Order of two Bloch levels at K in a hexagonal lattice with space group P6̄c2

A particle in the infinite continuum has H = −∇² + V, with

V = −0.3 C₁ + 0.2 C₂
C₁ = sin x − sin y − sin(x − y)
C₂ = [sin(2x − y) − sin(x − 2y) − sin(x + y)] sin z

The coordinates are the phases bᵢ·r of the cell's reciprocal basis, so ∇² = ∂x² + ∂x∂y + ∂y² + 0.5∂z², with energies in units of ħ²b₁²/2m. Reciprocal vectors G = (h, j, l) have integer entries, and |G|² = h² + hj + j² + 0.5l².

At Bloch vectors ±k, with k = (1/3, 1/3, 0), sector A is even under (x, y, z) → (−y, −x, z + π), and odd under (−x + y, −x, −z + π). Sector B is even under (−x + y, −x, −z + π), and odd under (−x + y, y, z + π). Bound their lowest levels, E_A and E_B, and Δ = E_B − E_A.

Bounds are rounded outwards (lower ones down, upper ones up), and each term in a sum's upper bound is rounded up. Percentages and bounds on Δ come from the printed numbers.

Term by term V ≥ −(0.3×3 + 0.2×3) = −1.5, and subdividing the cell proves V ≥ v = −0.78.

Sector A has symmetrized waves of kinetic energy 5/6, 11/6, 7/3, …, of which six are needed.

function | kinetic energy t | mean square
f₁ = [sin(2x/3 − y/3) − sin(x/3 − 2y/3) − sin(x/3 + y/3)] cos z | 5/6 | 3/4
f₂ = [cos(5x/3 − 4y/3) − cos(5x/3 − y/3) − cos(4x/3 − 5y/3) + cos(4x/3 + y/3) + cos(x/3 − 5y/3) − cos(x/3 + 4y/3)] cos z | 17/6 | 3/2
f₃ = [cos(4x/3 − 2y/3) + cos(2x/3 − 4y/3) + cos(2x/3 + 2y/3)] sin 2z | 10/3 | 3/4
f₄ = [cos(5x/3 − 4y/3) + cos(5x/3 − y/3) + cos(4x/3 − 5y/3) + cos(4x/3 + y/3) + cos(x/3 − 5y/3) + cos(x/3 + 4y/3)] sin 2z | 13/3 | 3/2
f₅ = [cos(7x/3 − 5y/3) + cos(7x/3 − 2y/3) + cos(5x/3 − 7y/3) + cos(5x/3 + 2y/3) + cos(2x/3 − 7y/3) + cos(2x/3 + 5y/3)] sin 2z | 19/3 | 3/2
f₆ = [cos(8x/3 − 4y/3) + cos(4x/3 − 8y/3) + cos(4x/3 + 4y/3)] sin 2z | 22/3 | 3/4

C₁f₁ = (1/2) f₂
C₂f₁ = (1/4) f₃ − (1/4) f₄ + (1/4) f₅ − (1/4) f₆
Vf₁ = −0.15 f₂ + 0.05 f₃ − 0.05 f₄ + 0.05 f₅ − 0.05 f₆

So f₁ has energy θ = 5/6, and squared couplings (after normalization) w₂ = 0.15²×2 = 0.045, w₃ = 0.05² = 0.0025, w₄ = 0.05²×2 = 0.005, w₅ = 0.05²×2 = 0.005 and w₆ = 0.05² = 0.0025. W = V − v is nonnegative with mean 0.78 in f₁, so Cauchy–Schwarz gives W ≥ |Wf₁⟩⟨Wf₁|/⟨f₁, Wf₁⟩ (Aronszajn). This rank-one term lifts the lowest level of −∇² + v from 4/75 to at least E, for any E between that and the next level, 79/75, at which Σ w/(t + v − E) ≤ 0.78²/(E − 4/75) − 0.78. At E = 0.794 the left side is 0.045/(1889/1500) + 0.0025/(2639/1500) + 0.005/(4139/1500) + 0.005/(7139/1500) + 0.0025/(8639/1500) ≤ 0.0358 + 0.0015 + 0.0019 + 0.0011 + 0.0005 = 0.0408 and the right is at least 0.0414, so E_A ≥ 0.794. V averages 0 in f₂, so f₁ + u f₂ has energy (5/6 − 0.6 u + (17/3) u²)/(1 + 2 u²), and u = 0.074 gives E_A ≤ 0.812.

Sector B starts at t = 1/3, 5/6, 4/3, …, of which six are needed.

function | t | mean square
g₁ = sin(2x/3 − y/3) − sin(x/3 − 2y/3) − sin(x/3 + y/3) | 1/3 | 3/2
g₂ = [cos(4x/3 − 2y/3) + cos(2x/3 − 4y/3) + cos(2x/3 + 2y/3)] sin z | 11/6 | 3/4
g₃ = cos(5x/3 − 4y/3) − cos(5x/3 − y/3) − cos(4x/3 − 5y/3) + cos(4x/3 + y/3) + cos(x/3 − 5y/3) − cos(x/3 + 4y/3) | 7/3 | 3
g₄ = [cos(5x/3 − 4y/3) + cos(5x/3 − y/3) + cos(4x/3 − 5y/3) + cos(4x/3 + y/3) + cos(x/3 − 5y/3) + cos(x/3 + 4y/3)] sin z | 17/6 | 3/2
g₅ = [cos(7x/3 − 5y/3) + cos(7x/3 − 2y/3) + cos(5x/3 − 7y/3) + cos(5x/3 + 2y/3) + cos(2x/3 − 7y/3) + cos(2x/3 + 5y/3)] sin z | 29/6 | 3/2
g₆ = [cos(8x/3 − 4y/3) + cos(4x/3 − 8y/3) + cos(4x/3 + 4y/3)] sin z | 35/6 | 3/4

C₁g₁ = (1/2) g₃
C₂g₁ = (1/2) g₂ − (1/2) g₄ + (1/2) g₅ − (1/2) g₆
Vg₁ = 0.1 g₂ − 0.15 g₃ − 0.1 g₄ + 0.1 g₅ − 0.1 g₆

Here θ = 1/3, and w₂ = 0.1²/2 = 0.005, w₃ = 0.15²×2 = 0.045, w₄ = 0.1² = 0.01, w₅ = 0.1² = 0.01 and w₆ = 0.1²/2 = 0.005. Now W has mean 0.78, and E = 0.05 lies between −67/150 and 4/75. The sum is 0.005/(301/300) + 0.045/(451/300) + 0.01/(601/300) + 0.01/(1201/300) + 0.005/(1501/300) ≤ 0.005 + 0.030 + 0.005 + 0.003 + 0.001 = 0.044, against 0.78²/(149/300) − 0.78 ≥ 0.444, so E_B ≥ 0.05. V averages 0 in g₃, so g₁ + u g₃ has energy (1/3 − 0.6 u + (14/3) u²)/(1 + 2 u²), and u = 0.074 gives E_B ≤ 0.32.

So far −0.762 ≤ Δ ≤ −0.474, which already puts B lower. Now let P project on a sector's n functions of least kinetic energy, listed above or not. Ritz's upper bound ignores the rest. Schur's lower bound keeps the couplings to them, but lowers V to −0.78 among them. Aronszajn's lowers W = V + 0.78 ≥ 0 to WP(PWP)⁻¹PW, and also bounds the second level, which Temple's inequality needs.

sector | n | Ritz (upper) | Schur | Aronszajn | Temple | (upper − best lower)/splitting | time
A | 1 | 0.834 | 0.792 | 0.794 | 0.560 | 7.9% | 4 ms
A | 3 | 0.834 | 0.791 | 0.795 | 0.765 | 7.7% | 5 ms
A | 8 | 0.8080 | 0.8062 | 0.8062 | 0.7988 | 0.36% | 5 ms
A | 19 | 0.80688 | 0.80642 | 0.80643 | 0.80411 | 0.089% | 6 ms
A | 43 | 0.80648069 | 0.80647994 | 0.80647994 | 0.80647081 | 0.00015% | 9 ms
B | 1 | 0.34 | 0.05 | 0.05 | no bound | 57% | 4 ms
B | 3 | 0.334 | 0.280 | 0.285 | 0.161 | 9.7% | 4 ms
B | 7 | 0.3072 | 0.2971 | 0.2974 | 0.2498 | 1.9% | 4 ms
B | 17 | 0.3007 | 0.2994 | 0.2994 | 0.2883 | 0.26% | 5 ms
B | 39 | 0.299655 | 0.299624 | 0.299625 | 0.299086 | 0.0059% | 8 ms
B | 92 | 0.29962703 | 0.29962698 | 0.29962698 | 0.29962558 | 9.9×10⁻⁶% | 20 ms

Hence −0.50685371 ≤ Δ ≤ −0.50685291, and B is lower. Among all the levels at this k (uncertified), E_A is band 7 and E_B is band 2.

First-order perturbation theory gives Δ = −0.5. Second order gives 5/6 − 0.045/2 − 0.0025/2.5 − 0.005/3.5 − 0.005/5.5 − 0.0025/6.5 ≈ 0.80711 for A, which is provably too high, by about 0.12% of |Δ|. For B it gives 1/3 − 0.005/1.5 − 0.045/2 − 0.01/2.5 − 0.01/4.5 − 0.005/5.5 ≈ 0.30037, which is provably too high, by about 0.15% of |Δ|.

Against E_B ≈ 0.29963, at n = 7 the Ritz value, 0.30715, is 0.00752 too high and the Schur bound, 0.29710, is 0.00253 too low. The omitted part of the state has mean kinetic energy 3.5 and mean potential −0.01 (uncertified), where the bound assumes −0.78. Giving every omitted function the least of their kinetic energies, 17/6, makes the Schur bound 0.29180, which multiplies its error by 3.1. Using the floor −1.5 instead makes the Schur bound 0.29204, which multiplies its error by 3.0.